The transverse-field Ising model on a 9-site fragment of the face-centred cubic lattice, at Γ = 2

With Pauli matrices on 9 sites, H = C − Γ Σ Xᵢ and C = Σ J ZᵢZⱼ over 13 bonds:
J = 1 on 1–2, 1–4, 2–3, 2–5, 4–7, 5–7, 7–9
J = −1 on 1–5, 2–6, 3–6, 4–5, 7–8, 8–9
Bound the lowest energy E₀.

Bounds are rounded outwards (lower ones down, upper ones up), and the values g(b) are rounded down before they are summed. Errors come from the printed bounds.

C is least, −7, in 18 configurations, such as {2,6,7,8} down, which frustrates 1–4, 3–6, 8–9. So −7 − 9×2 = −25 ≤ E₀ ≤ −18, the energy with every X = 1. Give each site half of its bonds' energy, of size at most ½Σ|J|. Xᵢ anticommutes with that, so E₀ ≥ −4×√(2² + 1²) − 2×√(2² + 1.5²) − 3×√(2² + 2²) ≥ −22.430. That ignores frustration. Sharing out only 0.85C, and bounding the rest by C's minimum, E₀ ≥ −0.15×7 − 4×√(2² + 0.85²) − 2×√(2² + 1.275²) − 3×√(2² + 1.7²) ≥ −22.361.

No off-diagonal element is positive, so E₀ ≥ min Hψ/ψ over configurations, for any ψ > 0 (Barta). Take ψ = r^(C/2) with r = 0.797. If flipping site i raises C by 2bᵢ, then Hψ/ψ = Σ g(bᵢ) with g(b) = −b/2 − 2×0.797ᵇ, which is at least −2.807 at b = 4, −2.513 at 3, −2.271 at 2, −2.094 at 1, −2 at 0, −2.01 at −1, −2.149 at −2, −2.451 at −3, −2.957 at −4. The worst configuration at each value of C:
C | configurations | down spins of the worst | Hψ/ψ
−7 | 18 | {2,6,7,8} | 3g(4) + 2g(1) + 4g(0) ≥ −20.609
−5 | 72 | {1,3,5} | g(4) + g(3) + 2g(2) + 4g(0) + g(−1) ≥ −19.872
−3 | 48 | {1,3,4,5,8} | 2g(4) + 2g(1) + 3g(0) + 2g(−2) ≥ −20.1
−1 | 120 | {1,3,5,8} | g(4) + g(3) + g(2) + 2g(0) + g(−1) + 3g(−2) ≥ −20.048
1 | 116 | {2,6,8} | g(4) + g(2) + g(1) + 2g(0) + g(−1) + 2g(−2) + g(−4) ≥ −20.437
3 | 56 | {4,6} | g(2) + 2g(1) + 2g(0) + 3g(−2) + g(−4) ≥ −19.863
5 | 64 | {2,3,8} | g(2) + g(1) + g(0) + g(−1) + 4g(−2) + g(−4) ≥ −19.928
7 | 8 | {1,6,8} | 2g(1) + 6g(−2) + g(−4) ≥ −20.039
9 | 10 | {6,8} | g(0) + 2g(−1) + 4g(−2) + 2g(−4) ≥ −20.53
So Barta's bound is E₀ ≥ −20.609.

The eigenvector certifies −19.52900 ≤ E₀ ≤ −19.52899. It has mean X ≈ 0.92, and weight ≈ 0.17 on the 18 minima of C. Optimized Barta and Rayleigh bounds, with sizes counted after symmetry, and errors from that upper end relative to the 1.52899 that it gains below −18:
  log ψ ∝ C (1 parameter): −20.597 (70%) and −19.499 (2.0%)
  a weight per bond (7 parameters): −19.982 (30%) and −19.514 (0.98%)
  + ZᵢZⱼ at distance 2 (13 parameters): −19.729 (13%) and −19.52812 (0.057%)
  + all ZᵢZⱼ (20 parameters): −19.659 (8.5%) and −19.52846 (0.035%)
  + any function of each bᵢ (25 parameters): −19.557 (1.8%) and −19.52893 (<0.01%)
Minimizing ⟨H⟩ subject only to ⟨O†O⟩ ≥ 0 needs no enumeration. It gives −19.633 (6.8%; 65 moments) with O spanned by 1 and single Paulis, −19.633 (6.8%; 137 moments) with bond ZZ too and −19.52934 (0.023%; 828 moments, 0.6 s) with all bond strings.

The two simple lower bounds at other fields, each retuned, with wC shared out among the sites and the rest bounded by C's minimum:
Γ | w | anticommutation ≥ | r | Barta ≥ | E₀ ≤
0.25 | 0.1 | −8.93 | 0.46 | −8.27 | −7.83
1 | 0.4 | −14.69 | 0.68 | −13.01 | −11.80
3 | 1 | −30.18 | 0.853 | −28.89 | −28.04
10 | 1 | −91.02 | 0.9515 | −90.62 | −90.32